How much frustration a ferromagnet on a modulated simple cubic lattice survives, J = (−1, −0.25, J₃, −0.25)

Spins 1/2 sit on an infinite simple cubic lattice with a periodic pattern of couplings. Its 3D cell has two sites (A1, A2), and A1(1,0,0) is A1 shifted by (1,0,0) cells. Each cell's six bonds form four classes of equivalent bonds:
class 1, J₁ = −1: A1–A1(1,0,0), A2–A2(0,1,0) (making chains)
class 2, J₂ = −0.25: A1–A2(0,0,−1) (making dimers)
class 3, J₃ > 0: A1–A1(0,1,0), A2–A2(1,0,0) (making chains)
class 4, J₄ = −0.25: A1–A2 (making dimers)
At these couplings classes 2 and 4 are also equivalent to each other, but only symmetries that keep each class are used.
H = Σ J Sᵢ·Sⱼ counts each bond once, with ħ = 1. Bound J₃*, the largest J₃ at which the fully polarized state is a ground state.

Bounds are rounded outwards (lower ones down, upper ones up). Gaps and percentages come from the printed bounds.

Let p₁, p₂, p₃, p₄ average the singlet projector Π = 1/4 − S·S by class. A cell's energy exceeds the polarized state's by 2p₁ + 0.25 p₂ − 2J₃p₃ + 0.25 p₄. Three spins obey aΠ₁₂ + bΠ₂₃ ≥ Π₁₃/(1/a + 1/b) for a, b > 0, like conductances in series. The path A1–A2–A2(0,1,0)–A1(0,1,0) spans a class-3 bond. Sharing each ferromagnetic coupling among that path's symmetry copies gives 1 to its one class-1 bond and 1/16 to each of its two class-4 bonds. So J₃* ≥ 1/(1 + 2 × 16) = 1/33.

To test a magnon, tilt the spins by small angles proportional to u = 9, 1 on A1, A2, changing sign with each step along the second axis. A bond's Π is then proportional to (Δu)², and by class Σ(Δu)² is 4, 64, 324 and 64. So J₃* ≤ (4 + 0.25 × 64 + 0.25 × 64)/324 = 1/9 < 0.112.

Each of these optimized states lies below the polarized one for J₃ over its entry, by interval arithmetic.
state | J₃* ≤
eight unentangled spins, repeated by (2,0,0) (0,2,0) (0,0,1), with p₃ = 0.49 | 0.112
one 16-site cluster, repeated by (2,0,0) (0,2,1) (0,2,−1), with p₃ = 0.51 | 0.109
one 16-site cluster joined by four 4-site gates, repeated by (2,0,0) (0,2,1) (0,2,−1), with p₃ = 0.53 | 0.107
A search for compact bound states of two, three or four magnons found none that beats one magnon.

Spread the coefficients of 2p₁ + 0.25 p₂ − 2J₃p₃ + 0.25 p₄ over a cluster to make an operator W, perhaps with added terms whose weights cancel over equivalent places. If W ≥ 0, then summing its symmetry copies shows that no state lies below the polarized one, so J₃* ≥ J₃. Here are six of 50 clusters tried with tuned weights, each the best trade-off of bound and simplicity in its size range, except IV, picked as a weaker contrast:
I, a square with two of its 16 neighbours: A1, A2, A2(1,0,0), A1(1,0,0), A2(0,0,−1), A2(1,0,−1)
II, a square with four of its 16 neighbours: A1, A2, A2(1,0,0), A1(1,0,0), A2(0,0,−1), A2(1,0,−1), A1(−1,0,0), A1(2,0,0)
III, a square with seven of its 16 neighbours: A1, A1(1,0,0), A1(1,1,0), A1(0,1,0), A2(0,0,−1), A2(0,1,−1), A2(1,0,−1), A2(1,1,−1), A2, A2(0,1,0), A2(1,0,0)
IV, a class-2 bond with its ten neighbours: A1, A2(0,0,−1), A2, A1(0,0,−1), A1(0,1,0), A1(0,−1,0), A2(1,0,−1), A2(−1,0,−1), A1(1,0,0), A1(−1,0,0), A2(0,1,−1), A2(0,−1,−1)
V, a square with nine of its 16 neighbours: A1, A1(1,0,0), A1(1,1,0), A1(0,1,0), A2(0,0,−1), A2(0,1,−1), A2(1,0,−1), A2(1,1,−1), A2, A2(0,1,0), A2(1,0,0), A2(1,1,0), A1(−1,0,0)
VI, a square with ten of its 16 neighbours: A1, A1(1,0,0), A1(1,1,0), A1(0,1,0), A2(0,0,−1), A2(0,1,−1), A2(1,0,−1), A2(1,1,−1), A2, A2(0,1,0), A2(1,0,0), A2(1,1,0), A1(−1,0,0), A1(−1,1,0)
The table has the best J₃ at which a search by Newton's method certified each, to 0.001, with the number of free weights in brackets.
cluster | sites | equal weights | tuned weights | added pair terms | added four-site terms | gap relative to 0.107 | seconds
I | 6 | 0.058 | 0.058 (1) | none free | none free | 46% | 0.3
II | 8 | 0.052 | 0.058 (2) | 0.058 (4) | 0.058 (10) | 46% | 0.7
III | 11 | 0.067 | 0.073 (13) | 0.075 (42) | not run | 30% | 30
IV | 12 | 0.019 | 0.030 (1) | 0.077 (4) | not run | 28% | 2
V | 13 | 0.074 | 0.078 (17) | 0.080 (59) | not run | 25% | 76
VI | 14 | 0.074 | 0.078 (11) | 0.081 (30) | not run | 24% | 38

At J₃ = 0.078, number the sites of VI from 1 to 14 and share out these weights evenly:
Π, class 1, total 2: 0.872 over 1–2, 3–4; 0.153 over 1–13, 4–14; 0.284 over 5–6; 0.204 over 7–8; 0.283 over 9–10; 0.204 over 11–12
Π, class 2, total 0.25: 0.141 over 1–5, 4–6; 0.109 over 2–7, 3–8
Π, class 3, total −0.156: −0.07 over 1–4; −0.048 over 2–3; −0.026 over 5–7, 6–8; −0.026 over 9–11, 10–12; 0.014 over 13–14
Π, class 4, total 0.25: 0.141 over 1–9, 4–10; 0.109 over 2–11, 3–12
Interval Cholesky factorization proves W ≥ 0.00087 outside the polarized multiplet, where it vanishes, so J₃* ≥ 0.078.

The best lower bound is the table's entry for VI with added pair terms, whose certificate isn't printed. So 0.081 ≤ J₃* ≤ 0.107. Cluster VI closes 66% of the distance from 1/33 to 0.107.